Two-dimensional H⁻ in a trap, antisymmetric: a lower bound from the local energy, built term by term

Electrons 1 and 2 move in the xy plane around a fixed nucleus of charge 1. Their distances from it are a and b, and from each other u, and ∇ acts on the coordinates of both. A harmonic trap of frequency 3 pulls both towards the nucleus. E is the lowest level with orbital angular momentum 0 whose spatial wave function is antisymmetric in 1 and 2 and even under y → −y. In atomic units
  H = −∇²/2 + V, with V = −1/a − 1/b + 1/u + 9a²/2 + 9b²/2.
A large variational calculation gives E ≈ 6.77930 (computed). The task is to prove a lower bound without a basis set.

Use Hylleraas's coordinates s = a + b, t = a − b and u. Let p = ab, and let c = (a² + b² − u²)/(2ab) be the cosine of the angle at the nucleus. So V = 1/u − s/p + 9s²/4 + 9t²/4, and the configurations are |t| ≤ u ≤ s. The lowest state is unique and has no nodes beyond those that its symmetry forces, so it is χ times a function of s, t and u that is even in t, where χ = st. As ∇²χ = 0, ∇²(χf) = χΔf, where Δf = ∇²f + 2∇χ·∇f/χ. Then
  |∇s|² = 2, |∇t|² = 2, |∇u|² = 2, ∇s·∇t = 0, ∇s·∇u = s(1 − c)/u, ∇t·∇u = t(1 + c)/u, Δs = 4/s + s/p, Δt = 4/t − t/p, Δu = 6/u.

The local energy of φ = χ exp(−S) is
  W = Hφ/φ = V + ΔS/2 − |∇S|²/2.
For any state ψ of this form, integration by parts gives ⟨ψ|H − W|ψ⟩ = ∫|∇ψ − ψ∇φ/φ|²/2 ≥ 0, so E ≥ inf W (Barta's inequality). Here S must be finite inside the region. It may have cusps, but no kink across a surface, which would add a delta function to W. W is concave in the coefficients of S, so optimizing them is a convex problem with one constraint for each configuration, and only a few constraints are active. Adding a multiple of f to S changes W at the rate Δf/2 − ∇S·∇f. It can raise the best bound by at most its coefficient times the sum of these rates, weighted by the active constraints' Lagrange multipliers. Limits are for ε → 0⁺. Where W diverges, the constraint is that its leading coefficient is not negative, and the rates are those of that coefficient. The rates use the printed coefficients. Multipliers and optimized values are only computed. The multipliers add up to 1, apart from those where W diverges, and negligible ones are left out. “Proved” means that W ≥ the bound, with its denominators cleared, was verified rigorously for all configurations by Bernstein subdivision. Proved bounds are rounded down, and the gaps and their percentages come from the bounds and E as printed.

Start with S = αs + βu + γ(a² + b²), for which
  W = 2α/s + (3β + 1)/u + 4γ − β² + 2γa/s + 2γa/t + 2γb/s − 2γb/t + (α − 2)s/(2p) + 9s²/4 + 9t²/4 − (α + γa + γb)² − (γa − γb)² − βs(1 − c)(α + γa + γb)/u − βt(1 + c)(γa − γb)/u.
With γ = 0.7, β = −0.2 and α = 2, E ≥ 5.11 is proved, which leaves a gap of 1.7 to the computed E.
At the optimum, the active constraints are:
  (1) s = 1.4, t = 0, u = 0.88 (78° apart as seen from the nucleus): multiplier 1
  (2) s = 1 + ε, t = 1, u = 1 (electron 2 at the nucleus, in line on the same side of the nucleus): εW → α − 2, multiplier 2.9

Each new term comes from a scan of simple ones, with constants sized from the variational wave function. Every candidate in turn is added, with all the coefficients roughly optimized, and one is picked by how much of the gap it closes, with a penalty for a long Δf. The other candidates shown are sampled afterwards, favouring those that gain, but leaving out any that beat it or nearly tie. Pairs of the candidates shown are tried too, though some may be skipped. A pair is kept only if it looks clearly better than those tried that include the term picked and have no tiny coefficient. The search also tries dropping a term that it added earlier, or changing any constant in it. These tries are reported only when they are adopted.

Round 1. About 100 candidates are tried for a term δf, including these:
  f = t²/(2 + t²), Δf = 12/(2 + t²) − 2t²/(p(2 + t²)) − 28t²/(2 + t²)² + 2t⁴/(p(2 + t²)²) + 16t⁴/(2 + t²)³.
  f = t²/s, Δf = 12/s − 3t²/(sp).
  f = t²u/s², Δf = 2t²(3 + 4c)/(s²u) + 12u/s² + 4t²u/s⁴ − 4t²u/(s²p).
  f = t²/(0.3 + u), Δf = 12/(0.3 + u) − 2t²/(p(0.3 + u)) − 2t²(5 + 2c)/(u(0.3 + u)²) + 4t²/(0.3 + u)³.
  f = t²/u, Δf = −2t²(3 + 2c)/u³ + 12/u − 2t²/(up).
  f = su, Δf = 2s(4 − c)/u + 4u/s + su/p.
  f = u²/(0.5 + s)², Δf = 16/(0.5 + s)² − 8s(1 − c)/(0.5 + s)³ − 8u²/(s(0.5 + s)³) − 2su²/(p(0.5 + s)³) + 12u²/(0.5 + s)⁴.
With all the coefficients optimized again:
  f | rates at (1), (2) | weighted sum | best δ | bound
  t²/(2 + t²) | 3, −0.44 | 1.7 | 0.48 | 5.69
  t²/s | 4.3, −3 | −4.4 | −0.26 | 6.21
  t²u/s² | 2.7, −4 | −8.9 | −0.096 | 5.82
  t²/(0.3 + u) | 5.08, −1.54 | 0.61 | no gain (meaning under about 1% of what is left to gain)
  t²/u | 6.8, −2 | 1 | 0.046 | 5.20
  su | −1.2, 1 | 1.7 | no gain
  u²/(0.5 + s)² | 0.94, −0.59 | −0.77 | no gain
Keep t²/s, so that S = αs + βu + γ(a² + b²) + δt²/s.
With δ = −0.255, γ = 1.15, β = −0.14 and α = 1.24, E ≥ 6.2 is proved, which leaves a gap of 0.58.
At the optimum, the active constraints are:
  (1) s = 1.473, t = 0, u = 1.03 (89° apart as seen from the nucleus): multiplier 0.94
  (2) s = 0.62, t = 0.59, u = 0.59 (in line on the same side of the nucleus): multiplier 0.06
  (3) s = ε, t = 0, u = ε (both at the nucleus, in line on opposite sides of the nucleus): εW → 4α + 3β + 6δ − 3, multiplier 0.18
Constraint (2) lies on u = t, where
  W = 2(α + 3δ)/s + γ(s + t)/s + γ(s − t)/s + (3β + 1)/t + γ(s + t)/t − γ(s − t)/t + 4γ + 9s²/4 + 9t²/4 + 2(α − 2)s/(s² − t²) − 6δt²/(s(s² − t²)) − (α + 0.5γ(s + t) + 0.5γ(s − t) − δt²/s²)² − (β + 0.5γ(s + t) − 0.5γ(s − t) + 2δt/s)².

Round 2. About 100 candidates are tried for a term ηf, including these:
  f = ln(0.5 + t²), Δf = 12/(0.5 + t²) − 2t²/(p(0.5 + t²)) − 8t²/(0.5 + t²)².
  f = t²/u.
  f = ln(0.5 + a²) + ln(0.5 + b²), Δf = 128(2 + s² + t²)²/((2 + s² + 2st + t²)²(2 + s² − 2st + t²)²).
  f = st²/(s² + t²), Δf = 4(3s² − t²)(s² + st − t²)(s² − st − t²)/(s(s² + t²)²(s² − t²)).
  f = ln(0.5 + s), Δf = 4/(s(0.5 + s)) + s/(p(0.5 + s)) − 2/(0.5 + s)².
  f = t²/(5 + s²), Δf = 12/(5 + s²) − 2t²/(p(5 + s²)) − 12t²/(5 + s²)² − 2s²t²/(p(5 + s²)²) + 16s²t²/(5 + s²)³.
  f = ln(2 + t²), Δf = 12/(2 + t²) − 2t²/(p(2 + t²)) − 8t²/(2 + t²)².
With all the coefficients optimized again:
  f | rates at (1), (2), (3) | weighted sum | best η | bound
  ln(0.5 + t²) | 12, −40, 0 | 8.9 | 0.054 | 6.44
  t²/u | 5.8, −63, 6 | 2.8 | 0.023 | 6.24
  ln(0.5 + a²) + ln(0.5 + b²) | −4.3, 6.7, 0 | −3.6 | −0.18 | 6.56
  st²/(s² + t²) | 4.1, −18, 6 | 3.9 | 0.16 | 6.39
  ln(0.5 + s) | −1.8, 29, 8 | 1.5 | 0.13 | 6.24
  t²/(5 + s²) | 0.84, −6.5, 0 | 0.40 | no gain
  ln(2 + t²) | 3, −14, 0 | 2.0 | 0.22 | 6.46
Keep ln(0.5 + a²) + ln(0.5 + b²), so that S = αs + βu + γ(a² + b²) + δt²/s + η(ln(0.5 + a²) + ln(0.5 + b²)).
With η = −0.18, δ = −0.23, γ = 1.26, β = −0.07 and α = 1.336, E ≥ 6.55 is proved, which leaves a gap of 0.23.
At the optimum, the active constraints are:
  (1) s = 1.083, t = 0.879, u = 0.879 (in line on the same side of the nucleus): multiplier 0.54
  (2) s = 0.95, t = 0.43, u = 0.95 (in line on opposite sides of the nucleus): multiplier 0.27
  (3) s = 2.17, t = 0, u = 1.8 (112° apart as seen from the nucleus): multiplier 0.19

Round 3. About 90 candidates are tried for a term ζf, including these:
  f = t²u/s².
  f = t²/(0.2 + t²), Δf = 12/(0.2 + t²) − 2t²/(p(0.2 + t²)) − 28t²/(0.2 + t²)² + 2t⁴/(p(0.2 + t²)²) + 16t⁴/(0.2 + t²)³.
  f = t⁴/(0.5 + s)³, Δf = 40t²/(0.5 + s)³ − 4t⁴/(p(0.5 + s)³) − 12t⁴/(s(0.5 + s)⁴) − 3st⁴/(p(0.5 + s)⁴) + 24t⁴/(0.5 + s)⁵.
  f = u³/(0.5 + s)³, Δf = 30u/(0.5 + s)³ − 18su(1 − c)/(0.5 + s)⁴ − 12u³/(s(0.5 + s)⁴) − 3su³/(p(0.5 + s)⁴) + 24u³/(0.5 + s)⁵.
  f = u³/s², Δf = 6u(3 + 2c)/s² + 4u³/s⁴ − 2u³/(s²p).
  f = ln(0.2 + t²), Δf = 12/(0.2 + t²) − 2t²/(p(0.2 + t²)) − 8t²/(0.2 + t²)².
With all the coefficients optimized again:
  f | rates at (1), (2), (3) | weighted sum | best ζ | bound
  t²u/s² | 2.6, 4.8, 2.3 | 3.1 | 0.036 | 6.627
  t²/(0.2 + t²) | −2.1, 0.85, 30 | 4.8 | 0.0044 | 6.567
  t⁴/(0.5 + s)³ | 0.28, 1.1, 0 | 0.45 | no gain
  u³/(0.5 + s)³ | 2.9, −1.6, −0.23 | 1.1 | 0.051 | 6.599
  u³/s² | 9.9, −4.6, −2.2 | 3.7 | 0.016 | 6.606
  ln(0.2 + t²) | −7.1, 6.6, 30 | 3.6 | 0.0047 | 6.567
Keep t²u/s², so that S = αs + βu + γ(a² + b²) + δt²/s + η(ln(0.5 + a²) + ln(0.5 + b²)) + ζt²u/s².
With ζ = 0.04, η = −0.22, δ = −0.25, γ = 1.259, β = −0.12 and α = 1.41, E ≥ 6.622 is proved, which leaves a gap of 0.16.
At the optimum, the active constraints are:
  (1) s = 0.92, t = 0.52, u = 0.89 (144° apart as seen from the nucleus): multiplier 0.4
  (2) s = 1.243, t = 0.867, u = 0.872 (12° apart as seen from the nucleus): multiplier 0.26
  (3) s = 1.13, t = 0.73, u = 0.91 (78° apart as seen from the nucleus): multiplier 0.18
  (4) s = 2.3, t = 0, u = 1.2 (63° apart as seen from the nucleus): multiplier 0.16
  (5) s = 1 + ε, t = 1, u = 1 (electron 2 at the nucleus, in line on the same side of the nucleus): εW → α − 3δ − 4ζ − 2, multiplier 0.96

Round 4. About 90 candidates are tried for a term κf, including these:
  f = t², Δf = 12 − 2t²/p.
  f = ln(1 + u), Δf = 6/(u(1 + u)) − 2/(1 + u)².
  f = ln(0.5 + s²), Δf = 12/(0.5 + s²) + 2s²/(p(0.5 + s²)) − 8s²/(0.5 + s²)².
  f = ln(2 + a²) + ln(2 + b²), Δf = 512(8 + s² + t²)²/((8 + s² + 2st + t²)²(8 + s² − 2st + t²)²).
  f = a²/(0.2 + a) + b²/(0.2 + b).
  f = u²/(s + u), Δf = 16/(s + u) − 4s(1 − c)/(s + u)² − 4u²/(s(s + u)²) − 14u/(s + u)² − su²/(p(s + u)²) + 4su(1 − c)/(s + u)³ + 8u²/(s + u)³.
  f = ln(2 + t²).
With all the coefficients optimized again:
  f | rates at (1), (2), (3), (4), (5) | weighted sum | best κ | bound
  t² | 3.4, 0.072, 1.6, 6, −2 | 0.71 | no gain
  ln(1 + u) | −0.77, 0.86, −0.11, −0.87, 0 | −0.24 | −0.23 | 6.672
  ln(0.5 + s²) | 0.706, −1.66, −1.06, −5.20, 1.33 | 0.10 | no gain
  ln(2 + a²) + ln(2 + b²) | 1.27, −0.118, 0.361, −4.04, 0 | −0.10 | −0.19 | 6.635
  a²/(0.2 + a) + b²/(0.2 + b) | 1.5, −0.24, 0.24, −6.0, 0 | −0.38 | −0.014 | 6.631
  u²/(s + u) | −0.840, 2.05, 0.563, 0.0761, −0.25 | 0.071 | no gain
  ln(2 + t²) | 1.3, −0.37, 0.31, 3, −0.67 | 0.32 | 0.072 | 6.636
Keep ln(1 + u), so that S = αs + βu + γ(a² + b²) + δt²/s + η(ln(0.5 + a²) + ln(0.5 + b²)) + ζt²u/s² + κ ln(1 + u).
With κ = −0.23, ζ = 0.05, η = −0.24, δ = −0.254, γ = 1.256, β = −0.01 and α = 1.438, E ≥ 6.668 is proved, which leaves a gap of 0.11.
At the optimum, the active constraints are:
  (1) s = 1.15, t = 0.73, u = 0.73 (in line on the same side of the nucleus): multiplier 0.43
  (2) s = 1.05, t = 0.69, u = 1.05 (in line on opposite sides of the nucleus): multiplier 0.33
  (3) s = 2.41, t = 0, u = 2.1 (121° apart as seen from the nucleus): multiplier 0.14
  (4) s = 0.74, t = 0, u = 0.64 (120° apart as seen from the nucleus): multiplier 0.1
  (5) s = 1 + ε, t = 1, u = 1 (electron 2 at the nucleus, in line on the same side of the nucleus): εW → α − 3δ − 4ζ − 2, multiplier 1

Round 5. About 90 candidates are tried for a term νf, including these:
  f = u², Δf = 16.
  f = t²/(2 + s²), Δf = 12/(2 + s²) − 2t²/(p(2 + s²)) − 12t²/(2 + s²)² − 2s²t²/(p(2 + s²)²) + 16s²t²/(2 + s²)³.
  f = st²/(s² + t²).
  f = u²/(s + u).
  f = ln(2 + t²).
With all the coefficients optimized again:
  f | rates at (1), (2), (3), (4), (5) | weighted sum | best ν | bound
  u² | 6.7, −2.4, −22, 3.8, 0 | −0.61 | −0.031 | 6.680
  t²/(2 + s²) | 0.746, 0.507, 0.768, 2.36, −0.889 | −0.057 | no gain
  st²/(s² + t²) | −0.087, −0.52, 2.5, 8.1, −0.5 | 0.45 | no gain
  u²/(s + u) | 2.69, −1.65, −2.60, 0.765, −0.25 | 0.075 | 0.12 | 6.674
  ln(2 + t²) | 0.46, 0.31, 3, 3, −0.67 | 0.35 | 0.075 | 6.687
Keep ln(2 + t²), so that S = αs + βu + γ(a² + b²) + δt²/s + η(ln(0.5 + a²) + ln(0.5 + b²)) + ζt²u/s² + κ ln(1 + u) + ν ln(2 + t²).
With ν = 0.07, κ = −0.25, ζ = 0.05, η = −0.17, δ = −0.306, γ = 1.265, β = 0 and α = 1.332, E ≥ 6.683 is proved, which leaves a gap of 0.096.
At the optimum, the active constraints are:
  (1) s = 1.21, t = 0.75, u = 0.75 (in line on the same side of the nucleus): multiplier 0.45
  (2) s = 1.018, t = 0.771, u = 1.018 (in line on opposite sides of the nucleus): multiplier 0.39
  (3) s = 2.257, t = 0, u = 2.06 (132° apart as seen from the nucleus): multiplier 0.13
  (4) s = 0.5, t = 0, u = 0.4 (106° apart as seen from the nucleus): multiplier 0.03
  (5) s = 1.4 + ε, t = 1.4, u = 1.4 (electron 2 at the nucleus, in line on the same side of the nucleus): εW → α − 3δ − 4ζ − 70ν/99 − 2, multiplier 0.55
  (6) s = ε, t = 0, u = ε (both at the nucleus, in line on opposite sides of the nucleus): εW → 4α + 3β + 6δ + 6ζ + 3κ − 3, multiplier 0.0066

Round 6. Try other constants in the term ln(0.5 + a²) + ln(0.5 + b²), written as ln(k + a²) + ln(k + b²):
  k = 0.1: 6.560
  k = 0.2: 6.597
  k = 1: 6.711
  k = 3: 6.663
Keep k = 1, so that S = αs + βu + γ(a² + b²) + δt²/s + η(ln(1 + a²) + ln(1 + b²)) + ζt²u/s² + κ ln(1 + u) + ν ln(2 + t²).
With ν = 0.09, κ = −0.27, ζ = 0.04, η = −0.36, δ = −0.298, γ = 1.331, β = 0.017 and α = 1.33, E ≥ 6.707 is proved, which leaves a gap of 0.072.
At the optimum, the active constraints are:
  (1) s = 1.29, t = 0.81, u = 0.81 (in line on the same side of the nucleus): multiplier 0.449
  (2) s = 0.83, t = 0.01, u = 0.81 (155° apart as seen from the nucleus): multiplier 0.29
  (3) s = 1.64, t = 0.91, u = 1.64 (in line on opposite sides of the nucleus): multiplier 0.26
  (4) s = 3, t = 0, u = 3 (in line on opposite sides of the nucleus): multiplier 0.001
  (5) s = 1.4 + ε, t = 1.4, u = 1.4 (electron 2 at the nucleus, in line on the same side of the nucleus): εW → α − 3δ − 4ζ − 70ν/99 − 2, multiplier 1.3
  (6) s = ε, t = 0, u = ε (both at the nucleus, in line on opposite sides of the nucleus): εW → 4α + 3β + 6δ + 6ζ + 3κ − 3, multiplier 0.041

Round 7. About 80 candidates are tried for a term τf, including these:
  f = t²/(1 + u)², Δf = 12/(1 + u)² − 2t²/(p(1 + u)²) − 4t²(5 + 2c)/(u(1 + u)³) + 12t²/(1 + u)⁴.
  f = t²/(0.3 + u).
  f = t²/u.
  f = u³/s².
  f = st²/(s² + t²).
  f = su²/(1 + s² + t²).
With all the coefficients optimized again:
  f | rates at (1), (2), (3), (4), (5), (6) | weighted sum | best τ | bound
  t²/(1 + u)² | −0.82, 1.8, 0.64, 0.38, −0.49, 0 | −0.32 | −0.072 | 6.727
  t²/(0.3 + u) | −1.7, 5.4, 1.7, 1.8, −1.6, 0 | −0.83 | −0.039 | 6.729
  t²/u | −3.1, 7.4, 2.3, 2, −2, 6 | −1.0 | −0.015 | 6.723
  u³/s² | 7.9, −1.8, −6.9, −9.5, −2, 1 | −1.3 | −0.0039 | 6.713
  st²/(s² + t²) | −0.13, 7.2, 0.077, 2, −0.5, 6 | 1.6 | 0.0075 | 6.714
  su²/(1 + s² + t²) | 1.6, −0.52, −4.8, −11, 0.40, 0 | −0.17 | −0.043 | 6.714
Keep t²/(0.3 + u), so that S = αs + βu + γ(a² + b²) + δt²/s + η(ln(1 + a²) + ln(1 + b²)) + ζt²u/s² + κ ln(1 + u) + ν ln(2 + t²) + τt²/(0.3 + u).
With τ = −0.04, ν = 0.1, κ = −0.26, ζ = 0.017, η = −0.32, δ = −0.257, γ = 1.329, β = 0.004 and α = 1.303, E ≥ 6.727 is proved, which leaves a gap of 0.052.

In all, S = 1.303s + 0.004u + 1.329(a² + b²) − 0.257t²/s − 0.32(ln(1 + a²) + ln(1 + b²)) + 0.017t²u/s² − 0.26 ln(1 + u) + 0.1 ln(2 + t²) − 0.04t²/(0.3 + u)
gives E ≥ 6.727. The gap is 3.1% of the first one. Optimized, all the terms give 6.729, and leaving out one that was added earlier would give:
  without t²/s: 6.50
  without ln(1 + a²) + ln(1 + b²): 6.56
  without t²u/s²: 6.708
  without ln(1 + u): 6.673
  without ln(2 + t²): 6.634